Casimir bounds for Ni₁₂ as a triangular orthobicupola

All 12 sites are Ni²⁺ (s = 1). H = Σ J Sᵢ·Sⱼ over 24 bonds (model values, cm⁻¹):
J = 10 on the path 1–2–…–6, 1–6, 1–7, 1–10, 2–7, 2–10, 3–8, 3–11, 4–8, 4–11, 5–9, 5–12, 6–9, 6–12, 7–8, 7–9, 8–9, 10–11, 10–12, 11–12
Bound E₀, the lowest of its 531,441 energies, by splitting H into solvable pieces.

Bounds are rounded outwards (lower ones down, upper ones up). Gaps, the slack and its shares come from the printed numbers.

If H is a sum of pieces, E₀ is at least the sum of their lowest eigenvalues. S(A) sums the spins on the sites A, so S(A)² = Σ s(s+1) + 2Σ Sᵢ·Sⱼ. Two such spins of sizes a and b, coupled to c (written a ⊗ b → c), have S(A)·S(B) = [c(c+1) − a(a+1) − b(b+1)]/2. Images are under the 12 symmetries generated by (1 2)(3 6)(4 5)(8 9)(11 12), (7 10)(8 11)(9 12) and (1 4)(2 3)(5 6)(7 8)(10 11).

Minimizing each bond, E₀ ≥ −24×10×1×(1 + 1) = −480. That would need S₁·S(2,6,7,10) = −4×2 = −8, below its minimum −5.

A star is a site with some of its neighbours. A linear program shares the couplings among stars:
  5 S₁·S(2,6,7,10) ≥ −5×1×(4 + 1) = −25 [6 images]
  5 S₇·S(1,2,8,9) ≥ −5×1×(4 + 1) = −25 [6 images]
Pairs in several pieces get their full J: 2×5 = 10 on 1–2, 1–6, 1–7, 7–8 (and pairs equivalent by symmetry). So E₀ ≥ −6×25 − 6×25 = −300. No weights do better: ⟨Sᵢ·Sⱼ⟩ = −1 on 1–2, 1–7, 1–10, 2–7, 2–10, 3–4, 3–8, 3–11, 4–8, 4–11, 5–6, 5–9, 5–12, 6–9, 6–12; −2 on 1–6, 2–3, 4–5; −1.5 on 7–8, 7–9, 8–9, 10–11, 10–12, 11–12 obeys all such inequalities at this energy. But it makes S(7,8,9)² = 6 + 2×(−3×1.5) = −3, below its minimum 0.

Adding triangles:
  5 S₁·S(6,7,10) ≥ −5×1×(3 + 1) = −20 [6 images]
  2.5 S(1,2,7)² ≥ 0; likewise S(1,2,10)², S(3,4,8)², S(3,4,11)², S(5,6,9)² and S(5,6,12)²
  5 S(7,8,9)² ≥ 0; likewise S(10,11,12)²
Pairs in several pieces get their full J: 2×5 = 10 on 1–2, 1–6, 1–7 (and pairs equivalent by symmetry). Subtract the squares' s(s+1) terms, 75×2 = 150. So E₀ ≥ −6×20 − 150 = −270. Bicliques such as S(1,2)·S(7,10) gain nothing.

S(A)², S(B)² and S(A)·S(B) commute, so mixed pieces are solvable too, bonded or not:
  −0.45 S(1,4)·S(5,6,9,12) + 0.425 S(5,6,9,12)² is least at 2 ⊗ 1 → 3: −0.45×2 + 0.425×2 = −0.05 [3 images]
  −0.7 S₁·S(2,3,8,9) + 0.175 S(2,3,8,9)² is least at 1 ⊗ 2 → 3: −0.7×2 + 0.175×6 = −0.35 [12 images]
  4.15 S₁·S(2,6,7,10) + 0.625 S(2,6,7,10)² is least at 1 ⊗ 3 → 2: 4.15×(−4) + 0.625×12 = −9.1 [6 images]
  3.8 S₇·S(1,2,8,9) + 0.6 S(1,2,8,9)² is least at 1 ⊗ 3 → 2: 3.8×(−4) + 0.6×12 = −8 [6 images]
  −0.4 S(7,8)·S(1,5,6) + 0.125 S(7,8)² + 0.15 S(1,5,6)² is least at 0 ⊗ 0 → 0: −0.4×0 + 0.125×0 + 0.15×0 = 0 [12 images]
  0.05 S₁·S₂ ≥ −0.05×1×(1 + 1) = −0.1; likewise S₃·S₄ and S₅·S₆
  −0.85 S₁·S₉ ≥ −0.85×1×1 = −0.85 [12 images]
  −3.35 S₇·S₁₀ ≥ −3.35×1×1 = −3.35; likewise S₈·S₁₁ and S₉·S₁₂
Pairs in several pieces get their full J: 2×4.15 + 2×1.2 + 0.85 + 4×0.3 + 0.05 − 4×0.7 = 10 on 1–2; 1.25 + 2×0.3 − 0.45 − 2×0.7 = 0 on 1–3; 2×4.15 + 4×0.35 + 4×0.3 − 2×0.45 = 10 on 1–6; 4.15 + 3.8 + 1.25 + 0.85 + 0.35 − 0.4 = 10 on 1–7; 1.2 + 2×0.35 − 3×0.4 − 0.7 = 0 on 1–8; 1.25 + 1.2 + 0.35 − 2×0.4 − 0.45 − 0.7 − 0.85 = 0 on 1–9; 2×3.8 + 1.2 + 2×0.35 + 2×0.25 = 10 on 7–8; 2×1.25 + 0.85 − 3.35 = 0 on 7–10 (and pairs equivalent by symmetry). Subtract the squares' s(s+1) terms, 51.3×2 = 102.6. So E₀ ≥ −3×0.05 − 12×0.35 − 6×9.1 − 6×8 − 3×0.1 − 12×0.85 − 3×3.35 − 102.6 = −230.1.

Any state's mean energy bounds E₀ from above. A collinear state with 3, 4, 6, 7, 10 down frustrates 1–2, 3–4, 5–9, 5–12, 8–9, 11–12 and gives −18×10 + 6×10 = −120. In a coupled state Sᵢ acts as gᵢS(A) (projection theorem), with g = 1 at first. Joining A to B adds the energy K times the product S(A)·S(B), where K = Σ J gᵢgⱼ over the bonds between them:
  Align S(7,10) to 2: g = 1/2.
  Align S(8,11) to 2: g = 1/2.
  Align S(9,12) to 2: g = 1/2.
  S₃ with S(8,11), 1 ⊗ 2 → 1: product (2 − 2 − 6)/2 = −3, K = 2×10×(1/2) = 10, energy −30; g scales by (2 − 3)/2 = −1/2 and 3/2.
  S(3,8,11) with S₅, 1 ⊗ 1 → 2: product (6 − 2 − 2)/2 = 1, K = 0, energy 0; g scales by 1/2 and 1/2.
  S₂ with S(7,10), 1 ⊗ 2 → 1: product (2 − 2 − 6)/2 = −3, K = 2×10×(1/2) = 10, energy −30; g scales by (2 − 3)/2 = −1/2 and 3/2.
  S(2,7,10) with S₆, 1 ⊗ 1 → 2: product (6 − 2 − 2)/2 = 1, K = 0, energy 0; g scales by 1/2 and 1/2.
  S(3,5,8,11) with S₄, 2 ⊗ 1 → 1: product (2 − 6 − 2)/2 = −3, K = 10×(−1/4) + 10×(1/2) + 2×10×(3/8) = 10, energy −30; g scales by (6 − 3)/2 = 3/2 and −1/2.
  S(3,4,5,8,11) with S(9,12), 1 ⊗ 2 → 1: product (2 − 2 − 6)/2 = −3, K = 2×10×(1/2)×(3/4) + 2×10×(1/2)×(9/16) = 13.125, energy −39.375; g scales by (2 − 3)/2 = −1/2 and 3/2.
  S₁ with S(2,6,7,10), 1 ⊗ 2 → 1: product (2 − 2 − 6)/2 = −3, K = 10×(−1/4) + 10×(1/2) + 2×10×(3/8) = 10, energy −30; g scales by (2 − 3)/2 = −1/2 and 3/2.
  S(1,2,6,7,10) with S(3,4,5,8,9,11,12), 1 ⊗ 1 → 0: product (0 − 2 − 2)/2 = −2, K = 10×(−3/8)×(3/16) + 10×(−3/8)×(3/4) + 2×10×(3/4)×(3/4) + 2×10×(−9/32)×(9/16) + 2×10×(9/16)×(3/4) = 1665/128, energy −1665/64.
So E₀ ≤ −4×30 − 39.375 − 1665/64 = −11865/64, with S = 0.

method | certified E₀ | relative gap to −203.57
24 bonds | ≥ −480.00 | 136%
+ 132 stars | ≥ −300.00 | 47%
+ 8 triangles | ≥ −270.00 | 33%
+ 9 bicliques | ≥ −270.00 | 33%
57 pieces as above | ≥ −230.10 | 13%
best mixed pieces found on pairs, ≤ 6 connected sites, stars or bicliques (<0.1 s) | ≥ −228.18 | 12%
SDP, ⟨O†O⟩ ≥ 0 for O linear in the spins (10 moments, <0.1 s) | ≥ −298.25 | 47%
SDP, O quadratic (236 moments, 0.3 s) | ≥ −208.73 | 2.5%
collinear | ≤ −120.00 | 41%
coupled | ≤ −185.39 | 8.9%
matrix-product state (80 multiplets kept, S = 0, 2 s) | ≤ −203.57 | 0

Uncertified ⟨Sᵢ·Sⱼ⟩, averaged over images, in the matrix-product state (coupled state in brackets): 0.570 (0.688) on 1–2, −1.365 (−0.953) on 1–6, −1.168 (−1.250) on 1–7, −0.659 (−0.457) on 7–8. The last split's slack, −203.57 + 230.1 = 26.53, divides among its pieces by how far their means in that state (from unrounded correlations) exceed their minima:
piece | mean | minimum | share with images
−0.4 S(7,8)·S(1,5,6) + 0.125 S(7,8)² + 0.15 S(1,5,6)² | 0.65 | 0 | 29%
3.8 S₇·S(1,2,8,9) + 0.6 S(1,2,8,9)² | −7.19 | −8 | 18%
4.15 S₁·S(2,6,7,10) + 0.625 S(2,6,7,10)² | −8.36 | −9.1 | 17%
−0.45 S(1,4)·S(5,6,9,12) + 0.425 S(5,6,9,12)² | 0.95 | −0.05 | 11%
−0.85 S₁·S₉ | −0.61 | −0.85 | 11%
−0.7 S₁·S(2,3,8,9) + 0.175 S(2,3,8,9)² | −0.14 | −0.35 | 9%
−3.35 S₇·S₁₀ | −3.15 | −3.35 | 2%
0.05 S₁·S₂ | 0.03 | −0.1 | 1%
Rounding makes the shares total 98%.